Casimir inequalities for a spin-(1, ½, ½) Heisenberg strip with three sites and one hexagon per cell

Each cell n ∈ ℤ has spins aₙ, bₙ and cₙ of lengths 1, ½ and ½ (ħ = 1), and

H = Σₙ [aₙ·bₙ + aₙ·cₙ + cₙ·aₙ₊₂ + bₙ·bₙ₊₁].

Bound the ground-state energy per cell, e, in exact rationals by adding angular momenta.

Bounds and percentage ranges are rounded outwards (lower ends down, upper ends up). The gap and percentages come from the printed bounds.

Averaged over n, let x = ⟨aₙ·bₙ⟩, y = ⟨aₙ·cₙ + cₙ·aₙ₊₂⟩/2 and z = ⟨bₙ·bₙ₊₁⟩, so that e = x + 2y + z. A block here is two groups of spins, with one coupling inside each and one between them. The pairs in a group of total length A add up to [A(A + 1) − Σs(s + 1)]/2, and groups of lengths A ≥ B have a scalar product in [−B(A + 1), AB]. A block's lowest level, averaged over its images under the lattice's symmetries, is a linear inequality on the means, and a linear program combines these.

Single bonds give x ≥ −1, y ≥ −1 and z ≥ −3/4, so e ≥ −1 − 2 − 3/4 = −15/4 = −3.75.

Blocks of three spins:
- b₂·(b₁ + a₂) ≥ −½×(3/2 + 1), so x + z ≥ −5/4 (the last optimum had −7/4).
- c₁·(a₁ + a₃) ≥ −½×(2 + 1), so y ≥ −3/4 (was −1).
Then e = (x + z) + 2y ≥ −5/4 − 3/2 = −11/4 = −2.75. An optimal point is x = −1, y = −3/4, z = −1/4. Such blocks of four, five or six gain nothing in x, y and z alone.

All two-group blocks of up to six among nine consecutive spins (ordered a₁, b₁, c₁, a₂, …), with 18 unknowns, stay at −11/4.

From above, take products of blocks in which two groups at full length are coupled to their least total spin. The projection theorem gives the moments, and a bond between blocks has their product. Periods of 1, 2 and 3 cells were searched.
- Single spins, repeated every two cells: point a₁, b₂, c₂ up and b₁, c₁, a₂ down. Then x = −1/2, y = −1/2 and z = −1/4, so e ≤ −7/4 = −1.75.
- Pairs: nothing lower was found.
- Up to five spins, repeated every cell: couple a₁ with b₁ + c₁ (spin 1) to a singlet, so that, for example, ⟨a₁·b₁⟩ = −1. Then x = −1, y = (−1 + 0)/2 = −1/2 and z = 0, so e ≤ −2.

Numerically, locally translation-invariant density matrices on 9 spins certify e ≥ −2.565 (0.5 s for the best cluster tried), and a matrix-product state of bond dimension 32 certifies e ≤ −2.447 (1 s). The gap between the rational bounds −11/4 and −2 is 0.750, about 31% of |e| ≈ 2.447. By the numerical bounds, the rational lower bound's own error is 24 to 41% of that gap.

The matrix-product state has x = −0.781, y = −0.694 and z = −0.278 (uncertified). Its excess over −11/4, which includes its own error, is the sum of each inequality's slack times its multiplier:

inequality | slack | multiplier | product
x + z ≥ −5/4 | 0.191 | 1 | 0.191
y ≥ −3/4 | 0.056 | 2 | 0.112

These products, from the rounded means, add up to 0.303.

With coupling J on the z bonds, e = x + 2y + Jz. Other blocks then matter too:
- b₂·(b₁ + a₂ + b₃) ≥ −½×(2 + 1), so x + 2z ≥ −3/2.
- b₂·(b₁ + b₃) ≥ −½×(1 + 1), so z ≥ −1/2.

J | optimal x, y, z | e ≥
0 to 2 | −1, −3/4, −1/4 | −5/2 − (1/4)J
2 to 4 | −1/2, −3/4, −1/2 | −2 − (1/2)J